Three-index conditions on a few orbitals: triplet HBBH with B1–H1 at 2.4 Å, (6e, 8o)

The model geometry, chosen for the triplet, is linear, with these bond lengths in Å: B1–B2 1.52; B1–H1, B2–H2 1.19. From there B1–H1 is set to 2.4 Å, the pieces moving rigidly. H is the Coulomb Hamiltonian of 6 electrons in the 8 natural orbitals of a ³A₂ CASSCF/cc-pVDZ solution, with 3 inner orbitals (3 a₁) kept full. This finite model is defined by its integrals in double precision, and its lower bounds say nothing about the continuum.

Orbitals (C2v labels; main atomic weights):
1 (a₁): σ(B2–H2); H2 1s 47%, B2 2p 28%
2 (a₁): σ(B1–H1); H1 1s 50%, B1 2p 32%
3 (b₁), 4 (b₂): π(B1–B2); B1 2p 52%, B2 2p 48%
5 (a₁): σ*(B1–H1); H1 1s 50%, B1 2p 26%
6 (b₁), 7 (b₂): π*(B1–B2); B2 2p 52%, B1 2p 47%
8 (a₁): σ*(B2–H2); H2 1s 50%, B2 2s 30%

The determinant Φ with occupations |22110000⟩ and unpaired spins up lies at −50.2318 hartree. E is H's lowest triplet eigenvalue, in millihartree (mEh) from there, and −E will be called the correlation energy. On which orbitals must T1 and T2′ be imposed to mend the DQG lower bound?

Energy bounds are rounded outwards (lower ones down, upper ones up). The gaps and percentages that follow come from the printed numbers.

⟨H⟩ is linear in the one- and two-electron density matrices (the moments), so its minimum under conditions that every state obeys is a lower bound, here certified in interval arithmetic. The minimizing moments are called the optimum. With annihilators a, occupations n = a†a and their total N, ⟨B†B⟩ ≥ 0 for any linear combination B of monomials aa (D), a†a† (Q) or a†a (G). For aaa (T1) or a†aa (T2), the three-electron terms cancel in ⟨B†B + BB†⟩ ≥ 0. T2′ is ⟨B†B + CC†⟩ ≥ 0, where C is of type a†aa and B adds single annihilators to it. With S_z = S = 1, the sum rules are ⟨X(N↑ − 4)⟩ = ⟨X(N↓ − 2)⟩ = ⟨XS₊⟩ = 0 for X = 1 or a†a.

Full CI (384 ³A₂ functions) gives a state Ψ with the leading weights |22110000⟩ 0.736, |20112000⟩ 0.142, |21111000⟩ 0.088, |22000110⟩ 0.013, |02110002⟩ 0.0058, |20002110⟩ 0.0028 and occupations 1.976, 1.612, 0.981, 0.981, 0.388, 0.022, 0.022, 0.019. Ψ proves E ≤ −111.2039 and is numerically exact, so a lower bound's gap to that is its own slack. DQG gives E ≥ −116.98 in 0.8 s, a gap of 5.7761 mEh, or 5.2% of the correlation energy.

Restricted to k orbitals, T1 and T2′ are matrices with one row for each operator, or C(2k,3) + 2k C(2k,2) + 2k rows. The DQG optimum, with (uncertified) occupations 1.971, 1.600, 0.979, 0.979, 0.397, 0.026, 0.026, 0.023, violates them by over 10⁻⁵ on 12 of the 28 pairs, 45 of the 56 triples and 69 of the 70 quadruples of orbitals. An eigenvalue is the least value of a condition's mean square over B with coefficients of norm 1. Each line below adds the conditions on one of the most violated sets to DQG, or on all sets of a size at once, as separate matrices.
orbitals | rows | lowest eigenvalue | E ≥ | DQG gap closed
{1,5} | 32 | −0.0019 | −116.97 | 0.2%
{1,2} | 32 | −0.0018 | −116.97 | 0.2%
{1,2,5} | 116 | −0.0036 | −116.91 | 1.2%
{1,2,8} | 116 | −0.0032 | −116.81 | 2.9%
{1,3,8} | 116 | −0.0031 | −116.94 | 0.7%
{1,2,5,8} | 288 | −0.0056 | −116.14 | 15%
{1,3,6,8} | 288 | −0.0055 | −116.37 | 11%
{1,4,7,8} | 288 | −0.0055 | −116.37 | 11%
{2,3,5,6} | 288 | −0.0052 | −116.78 | 3.5%
all pairs | 896 | – | −116.94 | 0.7%
all triples | 6496 | – | −116.30 | 12%

Now grow the best of those quadruples, 1 [σ(B2–H2)], 2 [σ(B1–H1)], 5 [σ*(B1–H1)] and 8 [σ*(B2–H2)], by adding each time the orbital that exposes the lowest eigenvalue. The DQG optimum violates T1 on the set. For B = a₈↑a₂↑a₁↑ (braces are anticommutators), {B†, B} = n₁↑n₂↑n₈↑ + (1−n₁↑)(1−n₂↑)(1−n₈↑) = 1 − n₁↑ − n₂↑ − n₈↑ + n₁↑n₂↑ + n₁↑n₈↑ + n₂↑n₈↑ has the mean 0.002 in Ψ, but −0.003 in that optimum.
The DQG optimum violates T2′ on the set. For B = a†₅↓a₈↑a₁↑, {B†, B} = n₁↑(1−n₅↓)n₈↑ + (1−n₁↑)n₅↓(1−n₈↑) = n₅↓ − n₁↑n₅↓ + n₁↑n₈↑ − n₅↓n₈↑ has the mean 0.002 in Ψ, but −0.003 in that optimum. With 288 rows on {1,2,5,8} (1.1 s), E ≥ −116.14: 15% of the DQG gap is closed.

Adding orbital 3, 4, 6 or 7 would expose an eigenvalue of −0.0020, −0.0020, −0.0027 or −0.0027, so 6 [π*(B1–B2)] is next. The previous optimum violates T1 on the enlarged set. For B = a₈↓a₆↑a₁↓, {B†, B} = n₁↓n₆↑n₈↓ + (1−n₁↓)(1−n₆↑)(1−n₈↓) = 1 − n₁↓ − n₆↑ − n₈↓ + n₁↓n₆↑ + n₁↓n₈↓ + n₆↑n₈↓ has the mean 0.003 in Ψ, but −0.002 in that optimum.
The previous optimum violates T2′ on the enlarged set. Take B₁ = a†₁↓a₈↑a₆↑ and B₂ = a†₆↓a₈↑a₁↑.
rounded mean of | Ψ | optimum
{B₁†, B₁} = (1−n₁↓)n₆↑n₈↑ + n₁↓(1−n₆↑)(1−n₈↑) = n₁↓ − n₁↓n₆↑ − n₁↓n₈↑ + n₆↑n₈↑ | 0.9691 | 0.9777
{B₂†, B₂} = n₁↑(1−n₆↓)n₈↑ + (1−n₁↑)n₆↓(1−n₈↑) | 0.0020 | 0.0007
{B₁†, B₂} = −[n₈↑ + (1−n₈↑)]a†₆↑a†₆↓a₁↓a₁↑ = −a†₆↑a†₆↓a₁↓a₁↑ | 0.0259 | 0.0384
In the last column the cross term's size exceeds the Cauchy–Schwarz limit √(0.9777×0.0007) = 0.0262. For B = B₁ − 18B₂, ⟨B†B + BB†⟩ = 0.9777 + 324×0.0007 − 36×0.0384 = −0.1779, against 0.6847 in Ψ. With 580 rows on {1,2,5,6,8} (1.5 s), E ≥ −115.85: 20% of the DQG gap is closed.

Adding orbital 3, 4 or 7 would expose an eigenvalue of −0.0088, −0.0022 or −0.0036, so 3 [π(B1–B2)] is next. The previous optimum violates T1 on the enlarged set. For B = a₆↑a₅↑a₃↑, {B†, B} = n₃↑n₅↑n₆↑ + (1−n₃↑)(1−n₅↑)(1−n₆↑) = 1 − n₃↑ − n₅↑ − n₆↑ + n₃↑n₅↑ + n₃↑n₆↑ + n₅↑n₆↑ has the mean 0.001 in Ψ, but −0.004 in that optimum.
The previous optimum violates T2′ on the enlarged set. For B = a†₂↓a₆↑a₃↑, {B†, B} = (1−n₂↓)n₃↑n₆↑ + n₂↓(1−n₃↑)(1−n₆↑) = n₂↓ − n₂↓n₃↑ − n₂↓n₆↑ + n₃↑n₆↑ has the mean 0.001 in Ψ, but −0.003 in that optimum. With 1,024 rows on {1,2,3,5,6,8} (3.0 s), E ≥ −114.62: 41% of the DQG gap is closed.

Adding orbital 4 or 7 would expose an eigenvalue of −0.0048 or −0.0047, so 4 [π(B1–B2)] is next. With 1,652 rows on {1,2,3,4,5,6,8} (4.1 s), E ≥ −114.16: 49% of the DQG gap is closed.

Orbital 7 [π*(B1–B2)] comes last. With 2,496 rows on {1,2,3,4,5,6,7,8} (9.2 s), E ≥ −111.3579: 97% of the DQG gap is closed, and 0.1540 mEh (0.14% of the correlation energy) is left.

Leaving one orbital out loses part of the full gain, from DQG to T1 and T2′ on all orbitals:
orbital | occupation in Ψ | E ≥ | share of the full gain lost
1 [σ(B2–H2)] | 1.976 | −114.73 | 60%
2 [σ(B1–H1)] | 1.612 | −113.172 | 32%
3 [π(B1–B2)] | 0.981 | −113.81 | 44%
4 [π(B1–B2)] | 0.981 | −113.81 | 44%
5 [σ*(B1–H1)] | 0.388 | −113.082 | 31%
6 [π*(B1–B2)] | 0.022 | −114.16 | 50%
7 [π*(B1–B2)] | 0.022 | −114.16 | 50%
8 [σ*(B2–H2)] | 0.019 | −114.56 | 57%

So 7 of the 8 orbitals, with 66% of the rows, bring 50% of what all 8 gain.